Rydberg blockade on a 10-site patch of the kagome lattice, at detuning Δ = −1

10 atoms sit on a triangular grid of spacing 1 (dots are empty):
 .   .   1   2
   3   .   4
 5   6   7   .
   .   8   .
 .   9  10   .
A radius of 2.3 blockades 29 pairs. No such pair may be doubly excited. In units of half the Rabi frequency, H = −Σ σˣᵢ − Δk on the allowed configurations, where k counts excited atoms and Δ = −1. Bound the lowest energy E₀.

Bounds, including those on Hψ/ψ, ⟨k⟩ and the cliques' levels, are rounded outwards (lower ones down, upper ones up). Widths come from the printed bounds.

Keeping the blockade only inside the cliques {1,2,4}, {3,5,6,7,8}, {9,10} enlarges the space, which can only lower the energy. Each clique is then a superatom whose drive grows as √size, with lowest level −(−1 + √(1 + 4×5))/2 > −1.792, −(−1 + √(1 + 4×3))/2 > −1.303 and −(−1 + √(1 + 4×2))/2 = −1, so E₀ ≥ −1.792 − 1.303 − 1 = −4.095.

Off-diagonal elements are ≤ 0, so E₀ ≥ min Hψ/ψ for any ψ > 0 (Barta). The N(k) configurations with k excitations leave at most F(k) atoms free to be excited. Take ψ = 0.42ᵏ. Then Hψ/ψ (last column) is lowest for an excited set that leaves the most free:
k | N | such a set | its free atoms | F | −k/0.42 + k − 0.42F ≥
0 | 1 | {} | {1…10} | 10 | −4.2
1 | 10 | {2} | {3,5,6,8,9,10} | 6 | −3.91
2 | 16 | {5,10} | {1,2,4} | 3 | −4.03
3 | 5 | {1,5,10} | {} | 0 | −4.15
So this ψ gives E₀ ≥ −4.20. From above, ψ = 0.35ᵏ weights the rows by N×0.1225ᵏ ≈ 1, 1.23, 0.240, 0.00919. The unrounded weights give ⟨k⟩ ≥ 0.700, so E₀ ≤ −(−1 + 2/0.35)⟨k⟩ ≤ −3.30.

Now let ψ be any function of k. Barta gives E₀ ≥ −4.03 if every ratio r(k) = ψ(k+1)/ψ(k) has F(k)r(k) ≤ 4.03 + k − k/r(k−1). Rounding each down:
  r(0) = 4.03/10 → 0.403
  r(1) = (4.03 + 1 − 1/0.403)/6 → 0.424
  r(2) = (4.03 + 2 − 2/0.424)/3 → 0.437
and finally 4.03 + 3 − 3/0.437 ≈ 0.17 ≥ 0. This is a tridiagonal eigenproblem with squared off-diagonals (k+1)F(k) = 10, 12, 9. Rayleigh's upper bound replaces F(k) by its mean (k+1)N(k+1)/N(k), giving 10, 2²×16/10 ≈ 6.40, 3²×5/16 ≈ 2.81.

Or each excited atom brings its own factor:
atoms | neighbours | factor | true occupation ≈
2 | 2: {1,4,7} | 0.49 | 0.15
10 | 10: {6,7,8,9} | 0.47 | 0.14
1 | 1: {2,3,4,6,7} | 0.39 | 0.08
5 | 5: {3,6,7,8,9} | 0.47 | 0.10
9 | 9: {5,6,7,8,10} | 0.42 | 0.08
3 | 3: {1,4…8} | 0.42 | 0.08
4 | 4: {1,2,3,6,7,8} | 0.39 | 0.07
8 | 8: {3…7,9,10} | 0.3 | 0.04
6 | 6: {1,3,4,5,7,8,9,10} | 0.26 | 0.03
7 | 7: {1…6,8,9,10} | 0.21 | 0.02
Of the 32 configurations, none is worse than the first of these three:
  {1,8} excited, none free: 2 − 1/0.39 − 1/0.3 ≥ −3.898
  {2,6} excited, none free: 2 − 1/0.49 − 1/0.26 ≥ −3.887
  none excited, all free: −2×0.39 − 0.49 − 2×0.42 − 2×0.47 − 0.26 − 0.21 − 0.3 ≥ −3.820
So E₀ ≥ −3.898, against −4.20 with one factor.

Barta's and Rayleigh's bounds, each optimized separately, with parameters counted after symmetry and widths relative to the 3.39016 that driving provably gains:
  ψ(k), from the two tridiagonal eigenvalues (3 parameters): [−4.0202, −3.3222], 21%
  a factor per excited atom (10 parameters): [−3.8237, −3.3822], 13%
  × a function of k (12 parameters): [−3.4879, −3.3873], 3.0%
  × a factor per free atom (19 parameters): [−3.3971, −3.3901], 0.21%
  × pair factors at distance 2 in the blockade graph (29 parameters): [−3.39041, −3.39016], 0.0074%
  eigenvector (all 32 configurations): [−3.39017, −3.39016]

Elsewhere ψ(k) gives [−2.08, −1.90] at Δ = −4, [−5.27, −4.19] at Δ = 0, [−9.02, −7.46] at Δ = 2 and [−60.45, −60.14] at Δ = 20. For large Δ the ends approach −3Δ − 9/Δ and −3Δ − 2.81/Δ.